Casimir bounds for a Heisenberg magnet in a field on a graph of five sites and five bonds

Site i has spin sᵢ and spin vector Sᵢ (ħ = 1). Enclose the lowest eigenvalue E₀ of
  (a) H = S₁·S₂ + 2S₂·S₃ + S₂·S₄ + S₃·S₄ + 2S₄·S₅ − 2Σᵢ Sᵢᶻ, with all spins 1/2
  (b) H = 3S₁·S₂ + S₂·S₃ + 3S₂·S₄ + S₃·S₄ + 3S₄·S₅ − (7/2)Σᵢ Sᵢᶻ, with all spins 1/2

Bounds are rounded outwards (lower ones down, upper ones up). Percentages come from the rounded numbers as printed.

(a) Giving each term its own lowest eigenvalue, E₀ ≥ −41/4. Larger blocks can do better, and the addition of angular momenta solves some of them.

If the spins of two groups of sites add up to p ≥ q, the scalar product of their spin vectors is at least −q(p + 1). Two groups of sites whose spins add up to p and q have, at total spin S, a scalar product of at least [S(S+1) − p(p+1) − q(q+1)]/2. When a block's field μ equals one of its allowed values of S, S(S+1)/2 − μS is least there. Allowing single bonds to take shares of the field, write H as the sum of the left sides in
  −S₁ᶻ ≥ −1/2
  −S₅ᶻ ≥ −1/2
  S₁·S₂ − (S₁ + S₂)ᶻ ≥ (2 − 2·(3/4))/2 − 1 = −3/4
  S₂·S₃ ≥ −(1/2)·(3/2) = −3/4
  S₂·S₃ − (S₂ + S₃)ᶻ ≥ −3/4
  S₂·S₄ ≥ −3/4
  S₃·S₄ − (S₃ + S₄)ᶻ ≥ −3/4
  S₄·S₅ ≥ −3/4
  S₄·S₅ − (S₄ + S₅)ᶻ ≥ −3/4
The shared terms add up: −1 − 1 = −2 for S₁ᶻ, S₅ᶻ, S₂ᶻ, S₃ᶻ, S₄ᶻ; 1 + 1 = 2 for S₂·S₃, S₄·S₅. So E₀ ≥ −25/4 = −6.25.

Allowing stars (a site with some of its neighbours), write H as the sum of the left sides in
  (1/2)(−S₁ᶻ) ≥ −1/4
  (1/2)[S₂·S₃ − (S₂ + S₃)ᶻ] ≥ (1/2)[(2 − 2·(3/4))/2 − 1] = −3/8
  2[S₄·S₅ − (S₄ + S₅)ᶻ] ≥ 2[(2 − 2·(3/4))/2 − 1] = −3/2
  S₂·(S₁ + S₃) − (3/2)(S₁ + S₂ + S₃)ᶻ ≥ (15/4 − 3/4 − 2)/2 − 9/4 = −7/4
  (1/4)S₂·(S₃ + S₄) ≥ −(1/4)·(1/2)·2 = −1/4
  (1/4)S₃·(S₂ + S₄) ≥ −1/4
  (3/4)S₄·(S₂ + S₃) ≥ −(3/4)·(1/2)·2 = −3/4
Here −1/2 − 1·(3/2) = −2 for S₁ᶻ, S₂ᶻ, S₃ᶻ; 1/2 + 1 + 1/4 + 1/4 = 2 for S₂·S₃; 1/4 + 3/4 = 1 for S₂·S₄, S₃·S₄. So E₀ ≥ −41/8 = −5.125.

Over all pairs of a group with total spin S, Σ Sᵢ·Sⱼ = [S(S+1) − Σ sᵢ(sᵢ+1)]/2. Allowing fully connected groups, write H as the sum of the left sides in
  (1/2)(−S₁ᶻ) ≥ −1/4
  (2/7)[S₂·S₃ − (S₂ + S₃)ᶻ] ≥ (2/7)[(2 − 2·(3/4))/2 − 1] = −3/14
  (11/7)[S₄·S₅ − (S₄ + S₅)ᶻ] ≥ (11/7)[(2 − 2·(3/4))/2 − 1] = −33/28
  S₂·(S₁ + S₃) − (3/2)(S₁ + S₂ + S₃)ᶻ ≥ −7/4
  (1/7)[S₄·(S₂ + S₅) − (3/2)(S₂ + S₄ + S₅)ᶻ] ≥ (1/7)[(15/4 − 3/4 − 2)/2 − 9/4] = −1/4
  (1/7)[S₄·(S₃ + S₅) − (3/2)(S₃ + S₄ + S₅)ᶻ] ≥ −1/4
  (1/7)S₄·(S₂ + S₃ + S₅) ≥ −(1/7)·(1/2)·(5/2) = −5/28
  (5/7)[S₂·S₃ + S₂·S₄ + S₃·S₄] ≥ (5/7)(3/4 − 3·(3/4))/2 = −15/28
Here −1/2 − 1·(3/2) = −2 for S₁ᶻ; 2/7 + 1 + 5/7 = 2 for S₂·S₃; −2/7 − 1·(3/2) − (1/7)·(3/2) = −2 for S₂ᶻ, S₃ᶻ; 11/7 + 1/7 + 1/7 + 1/7 = 2 for S₄·S₅; −11/7 − (1/7)·(3/2) − (1/7)·(3/2) = −2 for S₄ᶻ, S₅ᶻ; 1/7 + 1/7 + 5/7 = 1 for S₂·S₄, S₃·S₄. So E₀ ≥ −129/28 ≥ −4.6072.

For an upper bound, take the state with
  S₂ + S₅ (spin 1) and S₄ coupled to spin 1/2 up, with scalar product −1 and ⟨S₂ᶻ⟩ = ⟨S₅ᶻ⟩ = 1/3, ⟨S₄ᶻ⟩ = −1/6
  S₁ᶻ = S₃ᶻ = 1/2
In a group of sites at its largest spin p, Sᵢ acts as sᵢ/p times the group's spin, and an inner bond gives sᵢsⱼ. The moments follow from a rule: if spins p and q are coupled to total spin S with Sᶻ = S, the first has the mean z component [S(S+1) + p(p+1) − q(q+1)]/(2S + 2). A bond between separate factors of the state gives ⟨Sᵢᶻ⟩⟨Sⱼᶻ⟩. This gives ⟨H⟩ = (1/2)·(1/3) + 2·(1/3)·(1/2) − 1/2 + (1/2)·(−1/6) + 2·(−1/2) − 2·(3/2) = −49/12 ≤ −4.0833.

Hence −4.6072 ≤ E₀ ≤ −4.0833, a gap of 13% of the trial energy's depth below the spectrum's mean (at 0). Numerically (uncertified) E₀ ≈ −4.1622, so the lower bound has 85% of the slack.

(b) Term by term, E₀ ≥ −17.

Allowing single bonds to take shares of the field, write H as the sum of the left sides in
  (1/2)(−S₁ᶻ) ≥ −1/4
  2(−S₃ᶻ) ≥ −1
  −S₅ᶻ ≥ −1/2
  3[S₁·S₂ − (S₁ + S₂)ᶻ] ≥ 3[(2 − 2·(3/4))/2 − 1] = −9/4
  (1/2)S₂·S₃ ≥ −(1/2)·(1/2)·(3/2) = −3/8
  (1/2)[S₂·S₃ − (S₂ + S₃)ᶻ] ≥ −3/8
  3S₂·S₄ ≥ −3·(1/2)·(3/2) = −9/4
  S₃·S₄ − (S₃ + S₄)ᶻ ≥ −3/4
  (1/2)S₄·S₅ ≥ −3/8
  (5/2)[S₄·S₅ − (S₄ + S₅)ᶻ] ≥ (5/2)[(2 − 2·(3/4))/2 − 1] = −15/8
Here −1/2 − 3 = −7/2 for S₁ᶻ; −2 − 1/2 − 1 = −7/2 for S₃ᶻ; −1 − 5/2 = −7/2 for S₅ᶻ, S₄ᶻ; −3 − 1/2 = −7/2 for S₂ᶻ; 1/2 + 1/2 = 1 for S₂·S₃; 1/2 + 5/2 = 3 for S₄·S₅. So E₀ ≥ −10.

Allowing stars, write H as the sum of the left sides in
  (1/2)(−S₃ᶻ) ≥ −1/4
  (3/2)(−S₅ᶻ) ≥ −3/4
  (1/2)[S₁·S₂ − (S₁ + S₂)ᶻ] ≥ −3/8
  (1/2)[S₄·S₅ − (S₄ + S₅)ᶻ] ≥ −3/8
  S₂·(S₁ + S₃) − (3/2)(S₁ + S₂ + S₃)ᶻ ≥ −7/4
  (1/2)S₂·(S₁ + S₄) ≥ −(1/2)·(1/2)·2 = −1/2
  S₂·(S₁ + S₄) − (3/2)(S₁ + S₂ + S₄)ᶻ ≥ −7/4
  (3/2)S₄·(S₂ + S₅) ≥ −(3/2)·(1/2)·2 = −3/2
  S₄·(S₃ + S₅) − (3/2)(S₃ + S₄ + S₅)ᶻ ≥ −7/4
Here −1/2 − 1·(3/2) − 1·(3/2) = −7/2 for S₃ᶻ, S₁ᶻ, S₂ᶻ, S₄ᶻ; −3/2 − 1/2 − 1·(3/2) = −7/2 for S₅ᶻ; 1/2 + 1 + 1/2 + 1 = 3 for S₁·S₂; 1/2 + 3/2 + 1 = 3 for S₄·S₅; 1/2 + 1 + 3/2 = 3 for S₂·S₄. So E₀ ≥ −9. Allowing fully connected groups gains nothing.

For an upper bound, take the state with
  S₁ + S₄ (spin 1) and S₂ coupled to spin 1/2 up, with scalar product −1 and ⟨S₁ᶻ⟩ = ⟨S₄ᶻ⟩ = 1/3, ⟨S₂ᶻ⟩ = −1/6
  S₃ᶻ = S₅ᶻ = 1/2
This gives ⟨H⟩ = 3·(−1/2) + (−1/6)·(1/2) + 3·(−1/2) + (1/2)·(1/3) + 3·(1/3)·(1/2) − (7/2)·(3/2) = −23/3 ≤ −7.6666.

Hence −9 ≤ E₀ ≤ −7.6666, a gap of 17% of the trial energy's depth below the spectrum's mean (at 0). Numerically E₀ ≈ −8.0549, so the lower bound has 71% of the slack.